Moment hierarchy for the transverse-field Ising antiferromagnet on the square-octagon lattice with the diameters of its octagons, J = (1, 1, 1), h = 1.2

Spins 1/2 with Pauli matrices X, Y, Z sit on the infinite square-octagon lattice with the diameters of its octagons. Its 2D cell has four sites (A1 to A4), and A4(0,−1) is A4 shifted by (0,−1) cells. Each cell's ten bonds form three symmetry classes:
class 1, J₁ = 1: A1–A2, A1–A3, A2–A4, A3–A4 (making squares)
class 2, J₂ = 1: A1–A4(0,−1), A2–A3(1,0) (making dimers)
class 3, J₃ = 1: A1–A4(1,−1), A1–A4(−1,−1), A2–A3(1,1), A2–A3(1,−1) (diameters, making chains)
H = Σ J ZᵢZⱼ − h Σ Xᵢ counts each bond once, with h = 1.2. Bound the ground-state energy per site, e.

Bounds and proved ranges are rounded outwards (lower ends down, upper ends up). Gaps and percentages come from the printed numbers.

Let z₁, z₂, z₃ be the means of ⟨ZZ⟩ over each class and x that of ⟨X⟩ over the sites. Then e = z₁ + 0.5 z₂ + z₃ − 1.2 x. A site's X term anticommutes with its half of its bonds, of norm 2.5. Their squares add, so e ≥ −√(1.2² + 2.5²) ≥ −2.7731.

Any state bounds e from above. These repeat a unit along the given cell vectors, perhaps with commuting or disjoint gates on top, so that interval arithmetic can evaluate them on the infinite lattice.
optimized unit | repeated by | e ≤
eight unentangled spins | (1,0) (0,2) | −2.1907
eight spins with 20 commuting gates exp(−iθSᶻSᶻ), one a bond, in local axes | (1,0) (0,2) | −2.1933
one 16-site cluster | (2,0) (1,−2) | −2.1923
one 15-site and one 9-site cluster joined by six 4-site gates | (2,0) (0,3) | −2.1933

The matrix ⟨P†Q⟩ over any list of operators is positive semidefinite in every state. A ground state averaged over symmetries keeps its energy, so entries can be equated under translations and 8 point operations, and many vanish or coincide by spin symmetries and time reversal. Optimizing over the remaining entries, or moments, is a semidefinite program, whose dual certificate is verified in interval arithmetic. The list is centred on A1, with 1 included, and reach is the sum of an operator's sites' distances from the centre, in bonds. For example, with A1, A2, A4(0,−1), A4(1,−1) as sites 0 to 3, the matrix's real part includes
P \ Q | Z₀ | Z₁ | Z₂ | Z₃ | iY₀
Z₀ | 1 | z₁ | z₂ | z₃ | x
Z₁ | z₁ | 1 | ⟨Z₁Z₂⟩ | ⟨Z₁Z₃⟩ | 0
Z₂ | z₂ | ⟨Z₁Z₂⟩ | 1 | ⟨Z₂Z₃⟩ | 0
Z₃ | z₃ | ⟨Z₁Z₃⟩ | ⟨Z₂Z₃⟩ | 1 | 0
iY₀ | x | 0 | 0 | 0 | 1

rung | operators added (how many) | moments | e ≥ | relative gap to −2.1933 | uncertified z₁, z₂, z₃, x | seconds
1 | X, Y, Z to reach 1 (18); H's own bond strings to reach 1 (5) | 38 | −2.6724 | 22% | −0.93, −0.93, −0.93, 0.29 | <0.1
2 | X, Y, Z to reach 3 (159); H's own bond strings to reach 4 (31) | 532 | −2.3065 | 5.2% | −0.81, −0.42, −0.91, 0.31 | 0.4
3 | other Pauli strings on bonds to reach 1 (40) | 1110 | −2.2928 | 4.5% | −0.82, −0.41, −0.91, 0.30 | 1
4 | X, Y, Z to reach 4 (318); other Pauli strings on bonds to reach 4 (248) | 3949 | −2.2902 | 4.4% | −0.82, −0.41, −0.92, 0.29 | 25

Starting from rung 3's −2.2928, each group of operators is either dropped or extended by one shell, and the extensions' gains were used to choose rung 4:
operators | e ≥ if dropped | next reach (how many) | moments | e ≥ if extended
X, Y, Z | −2.6507 | 4 (318) | 1882 | −2.2922
H's own bond strings | −2.2928 | 5 (74) | 1530 | −2.2928
other Pauli strings on bonds | −2.3065 | 3 (200) | 2775 | −2.2904
Dropping X, Y, Z costs most, 0.3579 or 360% of that rung's gap. Of the extensions that were run, that of other Pauli strings on bonds gains most, 0.0024 or 2.4% of that rung's gap.

Rung 4 raises the −2.7731 found by hand to −2.2902, with a separate certificate that isn't printed. So −2.2902 ≤ e ≤ −2.1933, which is 0.0026 to 0.0995 below the unentangled state's −2.1907. Diagonalizing 16 sites with periods (2,−2) (1,1) gives an uncertified −1.7513, which the upper bound rules out for the infinite lattice. Minimizing and maximizing a mean under rung 3 and e ≤ −2.1933 bounds it too.
symmetry-averaged mean | rung 4, uncertified | best trial state | proved range
z₁ | −0.820 | −0.887 | −0.969 to −0.538
z₂ | −0.411 | −0.052 | −0.734 to −0.017
z₃ | −0.916 | −0.891 | not run
x | 0.290 | 0.324 | 0.071 to 0.528
ZZ on A1–A4 (2 steps) | 0.915 | not run | 0.557 to 0.995
ZZ on A1–A2(−1,0) (2 steps) | 0.0001 | not run | −0.045 to 0.068
ZZ on A1–A1(0,1) (3 steps) | −0.409 | not run | −0.733 to −0.008
ZZ on A1–A4(1,0) (3 steps) | 0.409 | not run | not run
ZZ on A1–A4(0,−2) (4 steps) | 0.915 | not run | not run

At other values of h, rung 3 and a state with commuting gates, its repeating unit and angles chosen afresh for each row, give these bounds, beside the rung's uncertified means:
h | e ≥ | e ≤ | relative gap | z₁ | z₂ | z₃ | x | ZZ on A1–A4
0.45 | −2.1422 | −2.0270 | 5.7% | −0.88 | −0.44 | −0.99 | 0.11 | 0.99
0.7 | −2.1768 | −2.0654 | 5.4% | −0.87 | −0.43 | −0.97 | 0.17 | 0.97
0.95 | −2.2268 | −2.1208 | 5.0% | −0.85 | −0.42 | −0.95 | 0.23 | 0.95
1.45 | −2.3750 | −2.2829 | 4.0% | −0.78 | −0.39 | −0.87 | 0.36 | 0.87
1.7 | −2.4740 | −2.3898 | 3.5% | −0.73 | −0.38 | −0.82 | 0.43 | 0.81
2.2 | −2.7237 | −2.6552 | 2.6% | −0.62 | −0.33 | −0.69 | 0.57 | 0.67